Building a superpotential for the Lennard-Jones (12,6) potential, one function at a time

In the continuum in three dimensions, H = −∇² + V(r) (ħ = 1, mass ½), with V(r) = 150(1/r¹² − 2/r⁶). Bound the lowest level E with ℓ = 0 and with ℓ = 1 by factorizing H. Errors are relative to the binding energy.

Bounds are rounded outwards (lower ones down, upper ones up). Errors come from the printed numbers, unless stated otherwise.

For ℓ = 0 and any φ(r), let A = d/dr − 1/r + φ. On reduced radial functions H = A†A + L, where L = V + φ′ + 2φ/r − φ², so E ≥ inf L (Barta), as A†A ≥ 0. If the solution of Au = 0 has a finite norm and energy, it gives the upper bound ⟨L⟩. Maximizing inf L is a convex problem. Of 31 candidate terms, each step adds the one that does best and can be rounded and proved in interval arithmetic, with near ties going to the shorter formula. A few of the others, picked by rank, are compared with it, using unrounded and uncertified optima. The tables give each step's bounds, L at a few radii, and the time to round and prove the lower bound. Errors are measured from the middle of the node count's interval.

1. Alone, r e^(−4r²) leaves an error of 66%. Using 1/r⁶ instead would make it about the same, and using 1/r⁵ instead would make it 1.1 times as large. With φ = −127r e^(−4r²), L = 150/r¹² − 300/r⁶ − 381e^(−4r²) + 1016r²e^(−4r²) − 16129r²e^(−8r²) ≥ −143.8, tightest at r ≈ 1.0.
2. Adding 1/(2 + r) removes 94% of the error. That gain would be about as large with e^(−0.2r), 99% with r e^(−0.25r²) and 21% with 1/r⁶. With φ = −567r e^(−4r²) + 24.7/(2 + r), L = 150/r¹² − 300/r⁶ + 49.4/(r(2 + r)) − 634.79/(2 + r)² − 1701e^(−4r²) + 4536r²e^(−4r²) + 28009.8r e^(−4r²)/(2 + r) − 321489r²e^(−8r²) ≥ −89.9, tightest at r ≈ 0.97 and 1.2.
3. Adding 1/r⁶ removes 70% of the error. That gain would be 53% as large with 1/r⁵, under 1% with 1/√r and under 1% with 1/(5 + r). With φ = −106r e^(−4r²) + 30.3/(2 + r) − 10.64/r⁶, L = 36.7904/r¹² + 42.56/r⁷ − 300/r⁶ + 644.784/(r⁶(2 + r)) + 60.6/(r(2 + r)) − 948.39/(2 + r)² − 2255.68e^(−4r²)/r⁵ − 318e^(−4r²) + 848r²e^(−4r²) + 6423.6r e^(−4r²)/(2 + r) − 11236r²e^(−8r²) ≥ −87.64, tightest at r ≈ 0.92 and 1.1.

A validated node count gives −86.6876 < E < −86.6875.
step | lower | error | upper | error | L(0.9) | L(0.98) | L(1) | L(1.1) | L(1.2) | time
1 | −143.8 | 66% | u ∉ L² | – | −36.1 | −141.9 | −143.8 | −116.1 | −80.5 | 30 ms
2 | −89.9 | 3.7% | ∞ | – | −71.6 | −89.6 | −89.0 | −88.9 | −89.0 | 50 ms
3 | −87.64 | 1.1% | −86.635 | 0.061% | −87.48 | −87.08 | −87.06 | −87.59 | −86.40 | 0.1 s

Refitting without one term multiplies the final unrounded error by 4.2 (r e^(−4r²)), 50 (1/(2 + r)) and 3.2 (1/r⁶). At step 2 the dual optimum (uncertified), the lowest-energy distribution that these terms can't rule out, puts probabilities 0.417 and 0.583 at r ≈ 0.966 and 1.17. Its ⟨r⟩ ≈ 1.08 and ⟨V⟩ ≈ −114 compare with the true 1.09 and −113.

For ℓ = 1, L = V + φ′ + 4φ/r − φ².

1. Alone, r/(25 + r²) leaves an error of 70%. Using r/√(25 + r²) instead would make it about the same, and using r e^(−0.04r²) instead would make it about the same. With φ = 64r/(25 + r²), L = 150/r¹² − 300/r⁶ + 320/(25 + r²) − 4224r²/(25 + r²)² ≥ −144, tightest at r ≈ 1.0.
2. Adding r e^(−4r²) removes 50% of the error. That gain would be 84% as large with 1/r⁶. With φ = 110r/(25 + r²) − 304r e^(−4r²), L = 150/r¹² − 300/r⁶ + 550/(25 + r²) − 12320r²/(25 + r²)² − 1520e^(−4r²) + 2432r²e^(−4r²) + 66880r²e^(−4r²)/(25 + r²) − 92416r²e^(−8r²) ≥ −114.7, tightest at r ≈ 0.99 and 5.2.
3. Adding 1/r removes 90% of the error. That gain would be about as large with r/(0.04 + r²). With φ = 62r/(25 + r²) − 572r e^(−4r²) + 6.96/r, L = 150/r¹² − 300/r⁶ − 27.5616/r² − 553.04/(25 + r²) − 3968r²/(25 + r²)² + 5102.24e^(−4r²) + 4576r²e^(−4r²) + 70928r²e^(−4r²)/(25 + r²) − 327184r²e^(−8r²) ≥ −88, tightest at r ≈ 0.97 and 1.2.

A validated node count gives −84.96 < E < −84.95.
step | lower | error | upper | error | L(0.9) | L(0.98) | L(1) | L(1.1) | L(1.2) | time
1 | −144 | 70% | ∞ | – | −26.1 | −141.2 | −143.9 | −116.8 | −80.2 | 30 ms
2 | −114.7 | 35% | ∞ | – | −42.1 | −114.2 | −114.3 | −93.6 | −71.8 | 60 ms
3 | −88 | 3.6% | ∞ | – | −68.0 | −87.8 | −87.2 | −87.2 | −87.5 | 70 ms

At step 3 the dual optimum (uncertified), the lowest-energy distribution that these terms can't rule out, puts probabilities 0.4142 and 0.5858 at r ≈ 0.965 and 1.17. Its ⟨r⟩ ≈ 1.09 and ⟨V⟩ ≈ −114 compare with the true 1.09 and −113.